Searching for the best lower bound from a fixed number of operators: the π electrons of the molecule BNC(=O)O with its B–N bond stretched to 2.60 Å

The molecule CH₄BNO₂ (SMILES BNC(=O)O, with its heavy atoms numbered from the left), with its B–N bond stretched from 1.40 to 2.60 Å. Bond lengths in Å: N–C 1.38; C–O4 1.20. We keep 6 electrons in 5 atom-centred combinations of RHF/6-31G orbitals, and freeze the other 32. They are 1 = p(B), 2 = p(N), 3 = p(C), 4 = p(O4), 5 = p(O5).

Let a_p and b_p remove an up and a down electron from orbital p, and E_pq = a_p†a_q + b_p†b_q. Then H = Σ h_pq E_pq + ½ Σ (pq|rs) (E_pq E_rs − δ_qr E_ps) is defined by these rounded integrals, with h_pq = h_qp and (pq|rs) = (qp|rs) = (rs|pq). Any others are set to zero. That can drop small repulsion integrals. With that and the rounding, this H is only a model of the active space. Energies are in millihartree.
h11 = −846, h22 = −1885, h33 = −2085, h44 = −1997, h55 = −2225, h12 = −19, h13 = 3, h14 = 2, h15 = 2, h23 = −108, h24 = 5, h34 = −157, h35 = −112, h45 = 5
(11|11) = 480, (11|22) = 194, (11|33) = 143, (11|44) = 135, (11|55) = 109, (22|22) = 675, (22|33) = 333, (22|44) = 218, (22|55) = 223, (33|33) = 666, (33|44) = 374, (33|55) = 343, (44|44) = 807, (44|55) = 225, (55|55) = 790
(23|23) = 4, (34|34) = 5, (35|35) = 3
(11|12) = −6, (22|12) = −4, (22|23) = −7, (22|24) = 10, (22|25) = 5, (22|34) = −5, (22|35) = −3, (33|13) = −2, (33|23) = −11, (33|24) = 2, (33|34) = −5, (33|35) = −6, (44|23) = −8, (44|24) = 9, (44|34) = −12, (44|35) = −5, (44|45) = 6, (55|23) = −4, (55|25) = 3, (55|34) = −5, (55|35) = −8, (55|45) = 7

E₀ is the lowest energy of this finite-basis H for 6 electrons with total spin 0. ⟨H⟩ is linear in the moments γ_pq = ⟨E_pq⟩ and Γ(pq|rs) = ⟨E_pq E_rs⟩ − δ_qr γ_ps, the spin-free one- and two-electron reduced density matrices (RDMs). As H is real, we can take the state to be real, with γ_pq = γ_qp and Γ(pq|rs) = Γ(rs|pq) = Γ(qp|sr). Minimizing ⟨H⟩ over all values of the moments that meet a chosen set of necessary conditions is a semidefinite program, and gives a lower bound (the variational 2-RDM method, or bootstrap).

Our operators are the excitations E_pq, the triplet excitations M_pq = √6 b_p†a_q, the singlet pairs S_pq = b_q a_p + b_p a_q, the triplet pairs T_pq = √6 a_q a_p, the hole pairs S† and T†, and c_p = √2 a_p and c†. The square roots only clear fractions. Averaging a state over all directions of its spin leaves γ and Γ unchanged, so we always do so, for trial states too. Then γ and Γ determine the averages of our operators' products. Normal ordering gives
⟨M_pq†M_rs⟩ = 3δ_pr γ_qs − Γ(qp|rs) − 2Γ(qs|rp)
⟨S_pq†S_rs⟩ = Γ(pr|qs) + Γ(ps|qr)

The N-representability conditions that we impose are:
- Sum rules, two for the number of electrons and one for the total spin: Σ γ_pp = 6, Σ_r Γ(pq|rr) = 5γ_pq and Σ_r Γ(pr|rq) = −γ_pq.
- Box bounds: 0 ≤ γ_pp ≤ 2, 0 ≤ Γ(pp|qq) ≤ 4, and any other γ is within ±1 and Γ within ±2.
- ⟨A†A⟩ ≥ 0 for each single operator A above.
- The square O†O has ⟨O†O⟩ ≥ 0 for every real combination O of the operators in a chosen basis, so that their moment matrix ⟨A†B⟩ is positive semidefinite. It has a block for each type of operator, and the constant 1 counts as type E. Complete blocks give the P (S, T), Q (S†, T†) and G (E, M) conditions.

This H is small enough to diagonalize, so we do that first. To make a trial state, we take the main kets of the exact lowest state, and optimize and round their amplitudes. This trial state, which we don't normalize, gives an upper bound. In its kets, pq creates the singlet pair a_p†b_q† + a_q†b_p†, and pp creates a_p†b_p†.
ψ = 200|22 44 55⟩ + 149|22 34 55⟩ + 102|23 44 55⟩ − 68|24 33 55⟩ + 62|22 35 44⟩ + 51|22 33 55⟩ − 42|22 33 45⟩ − 28|25 33 44⟩ + 26|33 44 55⟩ + 23|12 44 55⟩ + 20|12 34 55⟩ + 10|22 33 44⟩ + 9|12 33 55⟩ + 8|12 35 44⟩ − 7|12 33 45⟩ + 7|13 44 55⟩ − 7|14 33 55⟩ − 6|14 22 55⟩ − 4|14 23 55⟩ + 2|12 33 44⟩ + 2|13 22 45⟩ − 2|13 22 55⟩ − 2|15 22 44⟩ − 2|15 33 44⟩
Its energy is U ≈ −7788.622, and its correlation energy, counted from the determinant of its most occupied natural orbitals, is 20. The orbitals hold 0.03, 1.72, 0.83, 1.52 and 1.90 electrons. By the gap we mean U minus the lower bound, and by a gain or loss a rise or fall of the lower bound. We also solve with complete blocks beforehand, and use that bound and E₀ to judge our progress and decide when to stop.

We start with these operators in the basis:
Complete blocks: E, S†
The bound is then −7792.09.

We may add 6 operators, and want the smallest gap. We first choose them greedily. At each step we look for single operators or small groups that would rule out the current minimizer, and shortlist them, mainly by cheap estimates that use ψ. We try each candidate by solving again, and keep the one that raises the bound most per operator. Those that we show or work through are picked afterwards: the winner, and a sample that favours large gains and violations. Choices are made before rounding, and ties or very near ties are broken arbitrarily. Gains, losses and computed bounds follow from the rounded gaps, so a very small gain or loss shows as zero. Moments, matrix entries, weights and other diagnostics are each rounded from unrounded values, so they can disagree in the last digits, or show as zero when small. Numbers are computed in floating point unless they are called proved. Proved bounds are rounded outwards, and the windows between them come from the printed numbers, as do percentages. By the minimizer we mean the optimal moments, taken near their analytic centre if they aren't unique.

The dual solution is a certificate: it writes ⟨H⟩ as the bound plus nonnegative terms, such as weighted squares. A term's slack is its value in ψ, so the slacks add up to the gap and show where the bound, or ψ, falls short. In a tight certificate, an operator's square can therefore have a large weight only if the operator nearly annihilates ψ. A certificate's split into squares isn't unique, so squares that we quote in different places can come from different splits. If a square averages to −v at the minimizer, forcing it up to zero should raise the bound by about kv²/2, where k is its stiffness. A new operator often gains more than that, since it allows other squares too. One extra solve gives the stiffness of every square: 1/k = gᵀ(∇²Φ)⁻¹g, where g is the gradient of that average with respect to the independent moments, and Φ = −μ Σ log det is the interior-point solver's barrier, summed over the blocks and scalar inequalities, at the central path's point with μ = gap/200.

Step 1. The gap is 3.47. We try 15 candidates, and show 6.
Slack in each block or other part of the certificate, leaving out any that rounds to zero: E 3.03, S† 0.44.
(a) The minimizer has Γ(33|44) = 1.051 (1.038 in ψ) and Γ(33|34) = 0.271 (0.263 in ψ; coefficient −10 in ⟨H⟩, counting every term with this moment). For A = M43, B = M33, C = M42 and D = M45,
⟨A†A⟩ = 3γ33 − 2Γ(33|44) − Γ(34|43) = 0.413
⟨A†B⟩ = −3Γ(33|34) = −0.812, ⟨B†B⟩ = 3γ33 − 3Γ(33|33) = 1.723
⟨A†C⟩ = 3γ23 − 2Γ(23|44) − Γ(24|43) = 0.479, ⟨B†C⟩ = −2Γ(23|34) − Γ(24|33) = −0.693, ⟨C†C⟩ = 3γ22 − 2Γ(22|44) − Γ(24|42) = 1.19
⟨A†D⟩ = 3γ35 − Γ(34|45) − 2Γ(35|44) = 0.302, ⟨B†D⟩ = −Γ(33|45) − 2Γ(34|53) = −0.42, ⟨C†D⟩ = 3γ25 − Γ(24|45) − 2Γ(25|44) = −0.14, ⟨D†D⟩ = 3γ55 − 2Γ(44|55) − Γ(45|54) = 1.38
So O = A + 0.35B − 0.2C − 0.1D has ⟨O†O⟩ = −0.014, against 0.0090 in ψ.
Adding M33, M42, M43 and M45 would give the enlarged matrix the lowest eigenvalue −0.013, whose eigenvector's square has stiffness 2000, which suggests a gain of 0.17. They gain 0.16.
(b) The minimizer has Γ(11|12) = −0.004 (0.000 in ψ; coefficient −12 in ⟨H⟩). For A = S11 and B = S12,
⟨A†A⟩ = 2Γ(11|11) = 0
⟨A†B⟩ = 2Γ(11|12) = −0.0077, ⟨B†B⟩ = Γ(11|22) + Γ(12|21) = 0.092
So O = A + 0.1B has ⟨O†O⟩ = −0.00062, against 0.00055 in ψ.
Adding S11 and S12 would give eigenvalue −0.00063 and stiffness 19000, so we expect less than 0.01. They gain 0.01.
(c) The minimizer has Γ(11|14) = 0.0053 (0.000 in ψ; coefficient 0 in ⟨H⟩), Γ(11|11) = 0, Γ(11|44) = 0.059 and Γ(14|41) = −0.021. For O = S11 − 0.3 S14,
⟨O†O⟩ = 2Γ(11|11) + 0.09[Γ(11|44) + Γ(14|41)] − 1.2Γ(11|14) = 0.0000 + 0.0034 − 0.0064 = −0.0030, against 0.0023 in ψ.
Adding S11 and S14 would give eigenvalue −0.0028 and stiffness 4100, so we expect 0.02. They gain 0.03.
Gains from other candidates: M22, M24, M31 and M41 → 0.03; M22, M31 and M41 → 0.01; S11 and S13 → 0.01.
We keep M33, M42, M43 and M45. The operator M33 + 1.6 M43 puts an electron into the bonding combination of p(C) and p(O4), φ3 + 1.6φ4 (where φ_p is orbital p), which already holds 1.97 electrons. So its square averages to only 0.22 in ψ, against 1.7 for M33 alone. The new certificate has M33 in the square of M43 + 0.36 M33 − 0.2 M42 − 0.13 M45, with weight 21, and its cross terms with M33 supply 3.0 of the coefficient 4 of Γ(24|33) in ⟨H⟩.

Step 2. The gap is 3.31. We try 27 candidates, and show 6.
Terms with most slack, taking at most one from each block: the square of E33 + 0.81 E44 + 0.63 E55 − 3.85 + … with weight 302 has 2.0.
The off-diagonal moments that lower the minimizer's energy most, relative to ψ, are γ12 = 0.239 (0.215 in ψ; coefficient −38 in ⟨H⟩), γ23 = 0.532 (0.528 in ψ; coefficient −216 in ⟨H⟩), Γ(12|22) = 0.224 (0.196 in ψ; coefficient −8 in ⟨H⟩) and Γ(22|23) = 0.494 (0.483 in ψ; coefficient −14 in ⟨H⟩).
The minimizer has Γ(11|14) = 0.0076 (0.000 in ψ; coefficient 0 in ⟨H⟩), Γ(11|11) = 0, Γ(11|44) = 0.058 and Γ(14|41) = −0.017. For O = S11 − 0.3 S14,
⟨O†O⟩ = 2Γ(11|11) + 0.09[Γ(11|44) + Γ(14|41)] − 1.2Γ(11|14) = 0.0000 + 0.0037 − 0.0091 = −0.0054, against 0.0023 in ψ.
Adding S11 and S14 would give eigenvalue −0.0050 and stiffness 2600, so we expect 0.03. They gain 0.06.
Other candidates:
add | lowest eigenvector of the enlarged matrix | eigenvalue −v | eigenvector's square in ψ | k | kv²/2 | gain
M12 | 0.9 M43 + 0.3 M33 − 0.2 M42 − 0.006 M12 + … | −0.00020 | 0.0068 | 42000 | <0.01 | 0.01
M32 | 0.8 M43 − 0.4 M42 + 0.3 M33 − 0.2 M32 + … | −0.010 | 0.0036 | 4600 | 0.23 | 0.23
M35 | 0.9 M43 + 0.3 M33 − 0.3 M45 − 0.1 M35 + … | −0.0031 | 0.0049 | 23000 | 0.11 | 0.08
M52 | 0.8 M43 + 0.5 M52 − 0.4 M42 + 0.3 M33 + … | −0.0075 | 0.0026 | 6800 | 0.19 | 0.20
S11, S33 | S11 − 0.06 S33 | −0.0017 | 0.0018 | 3300 | <0.01 | 0.01
We keep M32, which moves an electron from p(N) to p(C) and flips its spin. The operator M32 + 1.6 M42 puts an electron into the bonding combination of p(C) and p(O4), φ3 + 1.6φ4, which already holds 1.97 electrons. So its square averages to only 0.29 in ψ, against 3.0 for M32 alone. The new certificate has M32 in the square of M43 − 0.42 M42 + 0.35 M33 − 0.16 M32 + …, with weight 26, and its cross terms with M32 supply −7.0 of the coefficient −10 of Γ(22|34) in ⟨H⟩.

Step 3. The gap is 3.08. We try 20 candidates, and show 7.
add | eigenvector | −v | in ψ | k | kv²/2 | gain
M11 | 0.9 M43 − 0.3 M42 + 0.3 M33 − 0.06 M11 + … | −0.00054 | 0.0030 | 54000 | 0.01 | 0.01
M12 | 0.9 M43 − 0.4 M42 + 0.3 M33 + 0.006 M12 + … | −0.00013 | 0.0027 | 72000 | <0.01 | 0.00
M25 | 0.9 M43 − 0.4 M42 + 0.3 M33 + 0.07 M25 + … | −0.0013 | 0.0018 | 41000 | 0.03 | 0.04
M31 | 0.7 M31 + 0.6 M43 − 0.3 M42 + 0.3 M33 + … | −0.0035 | 0.0026 | 760 | <0.01 | 0.00
M35 | 0.8 M43 − 0.4 M42 + 0.3 M33 − 0.09 M35 + … | −0.0030 | 0.00090 | 29000 | 0.13 | 0.09
M53 | 0.8 M43 − 0.4 M42 − 0.3 M53 + 0.2 M33 + … | −0.00015 | 0.0027 | 22000 | <0.01 | 0.00
M55 | 0.8 M43 − 0.3 M42 + 0.3 M55 + 0.3 M33 + … | −0.0026 | 0.00083 | 26000 | 0.09 | 0.08
We keep M35, which moves an electron from p(O5) to p(C) and flips its spin. The operator M35 + 1.6 M45 puts an electron into the bonding combination of p(C) and p(O4), φ3 + 1.6φ4, which already holds 1.97 electrons. So its square averages to only 0.30 in ψ, against 3.3 for M35 alone. The new certificate has M35 in the square of M43 − 0.42 M42 + 0.34 M33 − 0.27 M45 − 0.1 M35 + …, with weight 28, and its cross terms with M35 supply −3.0 of the coefficient −10 of Γ(34|55) in ⟨H⟩.

With 6 operators added, the bound is −7791.609 and the gap is 2.987.

Later choices can make earlier ones redundant, so we next try swaps. We take out each of the added operators in turn, try up to 20 likely others in its place, and list the best of them. For up to seven rounds we make the best swap, unless it gains very little. After the first round, a table may show only the best swap and a random sample of the others.

Swap 1. The gap is 2.987.
take out | gap without it | put in | gap then
M32 | 3.23 | M52 | 3.04
M33 | 3.47 | M53 | 3.11
M35 | 3.08 | M54 | 2.992
M42 | 3.47 | M44 | 3.36
M43 | 3.47 | – | –
M45 | 3.26 | M54 | 2.995
These swaps would gain very little, if anything, so we stop.

A greedy search favours the blocks that it has already opened. So for each block that lacks more than 5 operators at the start, we also try filling it first, and using the others only once it stops gaining. In both stages we undo any last steps that gain little per operator. These are the operators picked, with the gap after each:
Block M first: we end with the same operators as the greedy search.
Block S first: we find no operator or small group in it that is worth adding.
Block T first: we find no operator or small group in it that is worth adding.
Block T† first: we find no operator or small group in it that is worth adding.
We also try a beam search, with a tighter shortlist. It extends each basis by only its most promising candidates, and keeps the best four such bases of each size, counting those with equal gaps as one. It ends with the same operators as the greedy search.

We can also work downwards, by completing blocks and then repeatedly dropping the new operators that the certificate needs least, until few enough are left:
blocks completed | new operators | gap with them all | left after pruning | gap
M | 25 | 2.011 | M32, M33, M34, M42, M43, M44 | 3.11
S | 15 | 1.466 | S22, S23, S24, S33, S34, S44 | 2.507
all | 70 | 0.848 | S22, S23, S24, S33, S34, S44 | 2.507
We also try completing block T or block T†, but even that doesn't beat the greedy choice, so we don't prune them.

The best choice that we kept is S22, S23, S24, S33, S34 and S44, with a gap of 2.507 against the greedy 2.987. It has 0 operators in common with the greedy choice.

Completing every block, which gives all of P, Q and G, would leave a gap of 0.848. Adding the T1 and T2 conditions as well, ⟨O†O + OO†⟩ ≥ 0 for every cubic O, would leave 0.097.

The sum-of-squares certificate for the conditions that we chose, rounded to rational numbers and verified in exact arithmetic, proves E₀ ≥ −7791.130. These are some of its main squares:
weight | operator | slack
247 | E33 + 0.47 E55 + 0.41 E44 − 2.86 + … | 0.73
86 | E52 + 0.33 E32 − 0.27 E24 − 0.18 E53 + … | 0.08
52 | E24 − 0.54 E42 + 0.5 E34 − 0.77 + … | 0.29
47 | E44 − 0.93 E43 + 0.66 E23 − 1.23 + … | 0.19
33 | S33† + 0.77 S23† + 0.67 S34† − 0.53 S24† + … | 0.04
29 | S34 − 0.88 S33 + 0.71 S23 − 0.5 S44 + … | 0.64
To see why E52 and E32 go together, note that E52|22 35 44⟩ = −E32|22 44 55⟩. These kets have amplitudes 62 and 200 in ψ, so they cancel in E52 + 0.31 E32. Its square averages to 0.0022 in ψ, against 0.11 for E52 alone.

With the trial state, we have proved −7791.130 ≤ E₀ ≤ −7788.622, a window of 2.508, or 13% of ψ's correlation energy. Our earlier diagonalization gave E₀ ≈ −7788.719, so the lower bound is off by 2.411 and the upper by 0.097.